CO₃²⁹⁺ as an irregular planar cluster: a lower bound from the local energy of a combination of Slater functions

An electron moves around these fixed nuclei, with positions (x, y, z) in bohr:
  1: charge 6 at (−0.41, 0.01, 0)
  2: charge 8 at (−0.1, −0.15, 0)
  3: charge 8 at (0.26, −0.06, 0)
  4: charge 8 at (0.02, 0.2, 0)
E is the ground-state energy. In atomic units, without the constant repulsion between the nuclei, H = −∇²/2 + V, where V is the sum over the nuclei of −(charge)/(distance from the nucleus). Write Δ for ∇².
A variational calculation with many Gaussians gives E ≈ −99.97 (computed). The task is to prove a lower bound without a basis set.

Terms that are alike share a coefficient, and are written as sums:
  Σ is over all the nuclei
  Σ_C is over nucleus 3
  Σ_D is over nucleus 4
  Σ_K is over the pair (1, 2), 0.35 apart
  Σ_L is over the pair (2, 3), 0.37 apart
  Σ_M is over the pair (2, 4), 0.37 apart
  Σ_N is over the pair (3, 4), 0.35 apart
  Σ_O is over the pair (1, 4), 0.47 apart
  Σ_T is over the triple (2, 3, 4)
Inside a sum, a, b and d are the electron's distances from the first, second and third nucleus. So |∇a| = 1 and Δa = 2/a, and c = ∇a·∇b is the cosine of the angle between the directions to the two nuclei. Also r² = x² + y² + z².

For a positive function P, which may have cusps but no kink across a surface, the local energy of φ = P is
  W = Hφ/φ = V − ΔP/(2P).
For any state ψ, integration by parts gives ⟨ψ|H − W|ψ⟩ = ∫|∇ψ − ψ∇φ/φ|²/2 ≥ 0, so E ≥ inf W (Barta's inequality). If P is a linear combination of fixed functions, W ≥ a given bound is one linear constraint on the coefficients for each point, so the best bound comes from linear programs, and needs no integrals. Only a few constraints are active. Adding a multiple of f to P changes W at the rate ((V − W)f − Δf/2)/P. The sum of these rates, weighted by the active constraints' Lagrange multipliers, is the rate at which the best bound starts to change, so it gives the coefficient's sign. The exception is an f that outgrows P far away, as a negative coefficient would then make P negative. Limits are for ε → 0⁺. Where W diverges, the constraint is that its leading coefficient is not negative, and the rates are those of that coefficient. The rates use the printed coefficients. Multipliers and optimized values are only computed. The multipliers add up to 1, apart from those where W diverges, and negligible ones are left out. “Proved” means that P > 0 and W ≥ the bound were verified for all configurations by interval arithmetic on boxes, with 1/r as a coordinate far away, and with each pole bounded through its coefficient. Proved bounds are rounded down, and the gaps and their percentages come from the bounds and E as printed.

Far away, W tends to −k²/2 if P falls off as exp(−kr), so the bound can only approach E if k ≤ √(−2E) ≈ 14.1. Start with equal orbitals on all the nuclei, P = Σ(exp(−12a)). At a nucleus, W has a pole with coefficient 12/P minus the charge. For one nucleus of each kind:
  nucleus 1: P ≈ 1.019, coefficient 5.776
  nucleus 2: P ≈ 1.039, coefficient 3.550
  nucleus 3: P ≈ 1.026, coefficient 3.696
  nucleus 4: P ≈ 1.030, coefficient 3.650
No pole is negative, and E ≥ −143 is proved, which leaves a gap of 43 to the computed E. W is lowest at (0.04, 0, 0), 0.20 from nucleus 4, which is constraint (1).

Each new term comes from a scan of simple ones, with exponents and constants sized from the variational calculation. Every candidate in turn is added, with all the coefficients roughly optimized, and is set aside if that fails or makes them very large. One of the rest is picked by how close its bound comes to the computed E, with a penalty for a long formula. The other candidates shown are sampled afterwards, favouring those that gain, but leaving out any that beat it or nearly tie. Pairs of the candidates shown are tried too, though some may be skipped. A pair is kept only if it looks clearly better than those tried that include the term picked and have no tiny coefficient. The search also tries dropping a term that it added earlier. These tries are reported only when they are adopted.

Round 1. About 170 candidates are tried for a term βf, including these:
  f = Σ_L((a + b) exp(−6a − 6b)), Δf = Σ_L((2/a + 2/b − 48 − 12a/b − 12b/a + 72a + 72b − 24c + 72ac + 72bc) exp(−6a − 6b)). It outgrows P far away, so β ≥ 0.
  f = Σ_D(exp(−12a)/(0.5 + a)), Δf = Σ_D((−24/(a(0.5 + a)) + 144/(0.5 + a) − 2/(a(0.5 + a)²) + 24/(0.5 + a)² + 2/(0.5 + a)³) exp(−12a)).
  f = exp(−12√(0.1 + r²)), Δf = (144r²/(0.1 + r²) + 12r²/((0.1 + r²)√(0.1 + r²)) − 36/√(0.1 + r²)) exp(−12√(0.1 + r²)).
  f = Σ_K((b² − a²) exp(−20b)), Δf = Σ_K((40a²/b − 120b − 400a² + 80ac + 400b²) exp(−20b)).
  f = y² exp(−12√(0.1 + r²))/(0.1 + r²), Δf = (2/(0.1 + r²) − 84y²/((0.1 + r²)√(0.1 + r²)) − 14y²/(0.1 + r²)² + 144r²y²/(0.1 + r²)² + 60r²y²/((0.1 + r²)²√(0.1 + r²)) + 8r²y²/(0.1 + r²)³) exp(−12√(0.1 + r²)).
  f = Σ_D(exp(−12a)/(0.2 + a)), Δf = Σ_D((−24/(a(0.2 + a)) + 144/(0.2 + a) − 2/(a(0.2 + a)²) + 24/(0.2 + a)² + 2/(0.2 + a)³) exp(−12a)).
With all the coefficients optimized again:
  f | rate at (1) | best β | bound
  Σ_L((a + b) exp(−6a − 6b)) | 5.9 | 12 | −126
  Σ_D(exp(−12a)/(0.5 + a)) | −4.8 | −0.31 | −141
  exp(−12√(0.1 + r²)) | 6.3 | 21 | −117
  Σ_K((b² − a²) exp(−20b)) | 0.69 | 2.5 | −141
  y² exp(−12√(0.1 + r²))/(0.1 + r²) | −0.88 | −6.0 | −138
  Σ_D(exp(−12a)/(0.2 + a)) | −19 | −0.084 | −141
Keep exp(−12√(0.1 + r²)), so that P = Σ(exp(−12a)) + β exp(−12√(0.1 + r²)).
With β = 20, E ≥ −117.3 is proved, which leaves a gap of 17.

Round 2. About 170 candidates are tried for a term γf, including these:
  f = Σ_K((a − b)² exp(−6a − 6b)), Δf = Σ_K((4(a − b)/a − 12(a − b)²/a − 4(a − b)/b − 12(a − b)²/b + 4(1 − c) + 72(1 + c)(a − b)²) exp(−6a − 6b)).
  f = Σ_O(exp(−6a − 6b)), Δf = Σ_O((−12/a − 12/b + 72 + 72c) exp(−6a − 6b)).
  f = Σ_M((a − b)² exp(−6a − 6b)), Δf = Σ_M((4(a − b)/a − 12(a − b)²/a − 4(a − b)/b − 12(a − b)²/b + 4(1 − c) + 72(1 + c)(a − b)²) exp(−6a − 6b)).
  f = Σ_K(ab exp(−6a − 6b)), Δf = Σ_K((2a/b + 2b/a − 12a(2 + c) − 12b(2 + c) + 2c + 72ab(1 + c)) exp(−6a − 6b)). It outgrows P far away, so γ ≥ 0.
  f = Σ_O((a − b) exp(−12a)), Δf = Σ_O((2/a − 2/b − 48 + 24b/a + 144a − 144b + 24c) exp(−12a)).
  f = x² exp(−12√(0.1 + r²))/(0.1 + r²), Δf = (2/(0.1 + r²) − 84x²/((0.1 + r²)√(0.1 + r²)) − 14x²/(0.1 + r²)² + 144r²x²/(0.1 + r²)² + 60r²x²/((0.1 + r²)²√(0.1 + r²)) + 8r²x²/(0.1 + r²)³) exp(−12√(0.1 + r²)).
  f = Σ_K(exp(−20a − 20b)), Δf = Σ_K((−40/a − 40/b + 800 + 800c) exp(−20a − 20b)).
With all the coefficients optimized again:
  f | best γ | bound
  Σ_K((a − b)² exp(−6a − 6b)) | −2.1 | −115.3
  Σ_O(exp(−6a − 6b)) | 1.3 | −116.4
  Σ_M((a − b)² exp(−6a − 6b)) | 5.3 | −116.4
  Σ_K(ab exp(−6a − 6b)) | 8.5 | −115.9
  Σ_O((a − b) exp(−12a)) | 0.57 | −115.3
  x² exp(−12√(0.1 + r²))/(0.1 + r²) | 8.5 | −114.5
  Σ_K(exp(−20a − 20b)) | 4.4 | −115.3
Keep x² exp(−12√(0.1 + r²))/(0.1 + r²), so that P = Σ(exp(−12a)) + β exp(−12√(0.1 + r²)) + γx² exp(−12√(0.1 + r²))/(0.1 + r²).
With γ = 8 and β = 16, E ≥ −114.7 is proved, which leaves a gap of 15.
At the optimum, the active constraints are:
  (1) (0.036, 0.112, 0), 0.089 from nucleus 4: multiplier 0.63
  (2) (−0.24, −0.08, 0), 0.16 from nucleus 2: multiplier 0.33
  (3) (−0.05, −0.09, 0), 0.078 from nucleus 2: multiplier 0.04

Round 3. So far k = 12. Try other values in P = Σ(exp(−ka)) + β exp(−k√(0.1 + r²)) + γx² exp(−k√(0.1 + r²))/(0.1 + r²), optimizing the coefficients for each:
  k = 10: −117.1
  k = 11: −115.2
  k = 12: −114.5
  k = 13: −115.2
  k = 14: −117.0
So k stays at 12.

Round 4. About 170 candidates are tried for a term δf, including these:
  f = Σ_T(exp(−4a − 4b − 4d)).
  f = Σ_N((a + b)² exp(−6a − 6b)), Δf = Σ_N((4(a + b)/a − 12(a + b)²/a + 4(a + b)/b − 12(a + b)²/b + 4(1 + c) − 48(1 + c)(a + b) + 72(1 + c)(a + b)²) exp(−6a − 6b)). It outgrows P far away, so δ ≥ 0.
  f = Σ_D(exp(−20a)), Δf = Σ_D((400 − 40/a) exp(−20a)).
  f = Σ_N(exp(−6a − 6b)), Δf = Σ_N((−12/a − 12/b + 72 + 72c) exp(−6a − 6b)).
With all the coefficients optimized again:
  f | rates at (1), (2), (3) | weighted sum | best δ | bound
  Σ_T(exp(−4a − 4b − 4d)) | 2.7, −0.55, 1.5 | 1.6 | 6.0 | −111.1
  Σ_N((a + b)² exp(−6a − 6b)) | −0.66, −0.065, −0.52 | −0.46 | no gain (meaning under about 1% of what is left to gain)
  Σ_D(exp(−20a)) | −4.8, −0.18, −0.64 | −3.1 | −0.21 | −114.3
  Σ_N(exp(−6a − 6b)) | 5.5, −0.47, −2.2 | 3.2 | no gain
Keep Σ_T(exp(−4a − 4b − 4d)), so that P = Σ(exp(−12a)) + β exp(−12√(0.1 + r²)) + γx² exp(−12√(0.1 + r²))/(0.1 + r²) + δ Σ_T(exp(−4a − 4b − 4d)).
With δ = 6, γ = 33 and β = 4, E ≥ −111.2 is proved, which leaves a gap of 11.
At the optimum, the active constraints are:
  (1) (−0.063, 0.138, 0), 0.10 from nucleus 4: multiplier 0.64
  (2) (−0.2, −0.11, 0), 0.11 from nucleus 2: multiplier 0.36

Round 5. About 160 candidates are tried for a term ηf, including these:
  f = Σ_N(b exp(−12a)), Δf = Σ_N((2/b − 24b/a + 144b − 24c) exp(−12a)). It outgrows P far away, so η ≥ 0.
  f = Σ_K((b − a) exp(−12b)), Δf = Σ_K((−2/a + 2/b − 48 + 24a/b − 144a + 144b + 24c) exp(−12b)).
  f = Σ_T(abd exp(−4a − 4b − 4d)). It outgrows P far away, so η ≥ 0.
  f = x exp(−12√(0.1 + r²))/(0.1 + r²), Δf = (−60x/((0.1 + r²)√(0.1 + r²)) − 10x/(0.1 + r²)² + 144r²x/(0.1 + r²)² + 60r²x/((0.1 + r²)²√(0.1 + r²)) + 8r²x/(0.1 + r²)³) exp(−12√(0.1 + r²)).
  f = Σ_L(exp(−10a − 10b)), Δf = Σ_L((−20/a − 20/b + 200 + 200c) exp(−10a − 10b)).
With all the coefficients optimized again:
  f | rates at (1), (2) | weighted sum | best η | bound
  Σ_N(b exp(−12a)) | −0.19, −0.14 | −0.17 | no gain
  Σ_K((b − a) exp(−12b)) | 0.47, 7.8 | 3.1 | 0.39 | −110.2
  Σ_T(abd exp(−4a − 4b − 4d)) | −0.031, −0.019 | −0.027 | no gain
  x exp(−12√(0.1 + r²))/(0.1 + r²) | −0.66, −0.48 | −0.60 | −5.4 | −109.5
  Σ_L(exp(−10a − 10b)) | −0.20, −0.56 | −0.33 | −0.95 | −110.9
Keep x exp(−12√(0.1 + r²))/(0.1 + r²), so that P = Σ(exp(−12a)) + β exp(−12√(0.1 + r²)) + γx² exp(−12√(0.1 + r²))/(0.1 + r²) + δ Σ_T(exp(−4a − 4b − 4d)) + ηx exp(−12√(0.1 + r²))/(0.1 + r²).
With η = −5, δ = 6, γ = 30 and β = 3, E ≥ −109.8 is proved, which leaves a gap of 9.8.
At the optimum, the active constraints are:
  (1) (−0.19, −0.12, 0), 0.095 from nucleus 2: multiplier 0.57
  (2) (0.04, −0.21, 0), 0.15 from nucleus 2: multiplier 0.4
  (3) (0.02, 0.12, 0.12), 0.14 from nucleus 4: multiplier 0.03

Round 6. About 160 candidates are tried for a term ζf, including these:
  f = Σ_M(exp(−12b)/(0.2 + a)), Δf = Σ_M((−24/(b(0.2 + a)) + 144/(0.2 + a) − 2/(a(0.2 + a)²) + 24c/(0.2 + a)² + 2/(0.2 + a)³) exp(−12b)).
  f = Σ_K(exp(−10a − 10b)), Δf = Σ_K((−20/a − 20/b + 200 + 200c) exp(−10a − 10b)).
  f = z² exp(−12√(0.1 + r²))/(0.1 + r²), Δf = (2/(0.1 + r²) − 84z²/((0.1 + r²)√(0.1 + r²)) − 14z²/(0.1 + r²)² + 144r²z²/(0.1 + r²)² + 60r²z²/((0.1 + r²)²√(0.1 + r²)) + 8r²z²/(0.1 + r²)³) exp(−12√(0.1 + r²)).
  f = Σ_K(exp(−20a − 20b)).
  f = Σ_C(a exp(−20a)), Δf = Σ_C((2/a − 80 + 400a) exp(−20a)).
  f = Σ_K(exp(−6a − 6b)), Δf = Σ_K((−12/a − 12/b + 72 + 72c) exp(−6a − 6b)).
  f = Σ_L(b exp(−12a)), Δf = Σ_L((2/b − 24b/a + 144b − 24c) exp(−12a)). It outgrows P far away, so ζ ≥ 0.
With all the coefficients optimized again:
  f | rates at (1), (2), (3) | weighted sum | best ζ | bound
  Σ_M(exp(−12b)/(0.2 + a)) | −3.2, −2.4, 5.7 | −2.6 | no gain
  Σ_K(exp(−10a − 10b)) | 4.6, −0.38, −0.098 | 2.5 | 2.0 | −106.8
  z² exp(−12√(0.1 + r²))/(0.1 + r²) | −0.093, −0.16, 0.15 | −0.11 | −6.2 | −109.2
  Σ_K(exp(−20a − 20b)) | 0.32, −0.0030, −0.00019 | 0.18 | 18 | −108.2
  Σ_C(a exp(−20a)) | −0.012, −0.20, −0.093 | −0.090 | −5.5 | −109.2
  Σ_K(exp(−6a − 6b)) | 8.8, −1.1, −0.66 | 4.6 | 0.72 | −107.0
  Σ_L(b exp(−12a)) | 7.8, −3.4, −0.55 | 3.1 | 0.45 | −108.8
Keep Σ_K(exp(−10a − 10b)), so that P = Σ(exp(−12a)) + β exp(−12√(0.1 + r²)) + γx² exp(−12√(0.1 + r²))/(0.1 + r²) + δ Σ_T(exp(−4a − 4b − 4d)) + ηx exp(−12√(0.1 + r²))/(0.1 + r²) + ζ Σ_K(exp(−10a − 10b)).
With ζ = 2, η = −7, δ = 7, γ = 9 and β = 5, E ≥ −107 is proved, which leaves a gap of 7.0.

Round 7. About 160 candidates are tried for a term κf, including these:
  f = Σ_M((a − b)² exp(−6a − 6b)).
  f = Σ_M(exp(−9.6a − 2.4b)), Δf = Σ_M((−19.2/a − 4.8/b + 5.76(17 + 8c)) exp(−9.6a − 2.4b)).
  f = z² exp(−12√(0.1 + r²))/(0.1 + r²).
  f = y exp(−12√(0.1 + r²))/(0.1 + r²), Δf = (−60y/((0.1 + r²)√(0.1 + r²)) − 10y/(0.1 + r²)² + 144r²y/(0.1 + r²)² + 60r²y/((0.1 + r²)²√(0.1 + r²)) + 8r²y/(0.1 + r²)³) exp(−12√(0.1 + r²)).
  f = Σ_K(exp(−20a − 20b)).
  f = Σ_M(exp(−20a − 20b)), Δf = Σ_M((−40/a − 40/b + 800 + 800c) exp(−20a − 20b)).
With all the coefficients optimized again:
  f | best κ | bound
  Σ_M((a − b)² exp(−6a − 6b)) | 33 | −105.0
  Σ_M(exp(−9.6a − 2.4b)) | no gain
  z² exp(−12√(0.1 + r²))/(0.1 + r²) | −6.5 | −106.3
  y exp(−12√(0.1 + r²))/(0.1 + r²) | no gain
  Σ_K(exp(−20a − 20b)) | −10 | −106.7
  Σ_M(exp(−20a − 20b)) | no gain
Keep Σ_M((a − b)² exp(−6a − 6b)), so that P = Σ(exp(−12a)) + β exp(−12√(0.1 + r²)) + γx² exp(−12√(0.1 + r²))/(0.1 + r²) + δ Σ_T(exp(−4a − 4b − 4d)) + ηx exp(−12√(0.1 + r²))/(0.1 + r²) + ζ Σ_K(exp(−10a − 10b)) + κ Σ_M((a − b)² exp(−6a − 6b)).
With κ = 30, ζ = 2, η = −10, δ = 9, γ = 20 and β = 11.6, E ≥ −105.2 is proved, which leaves a gap of 5.2.

In all, P = Σ(exp(−12a)) + 11.6 exp(−12√(0.1 + r²)) + 20x² exp(−12√(0.1 + r²))/(0.1 + r²) + 9 Σ_T(exp(−4a − 4b − 4d)) − 10x exp(−12√(0.1 + r²))/(0.1 + r²) + 2 Σ_K(exp(−10a − 10b)) + 30 Σ_M((a − b)² exp(−6a − 6b))
gives E ≥ −105.2. The gap is 5.2% of the binding energy, −E.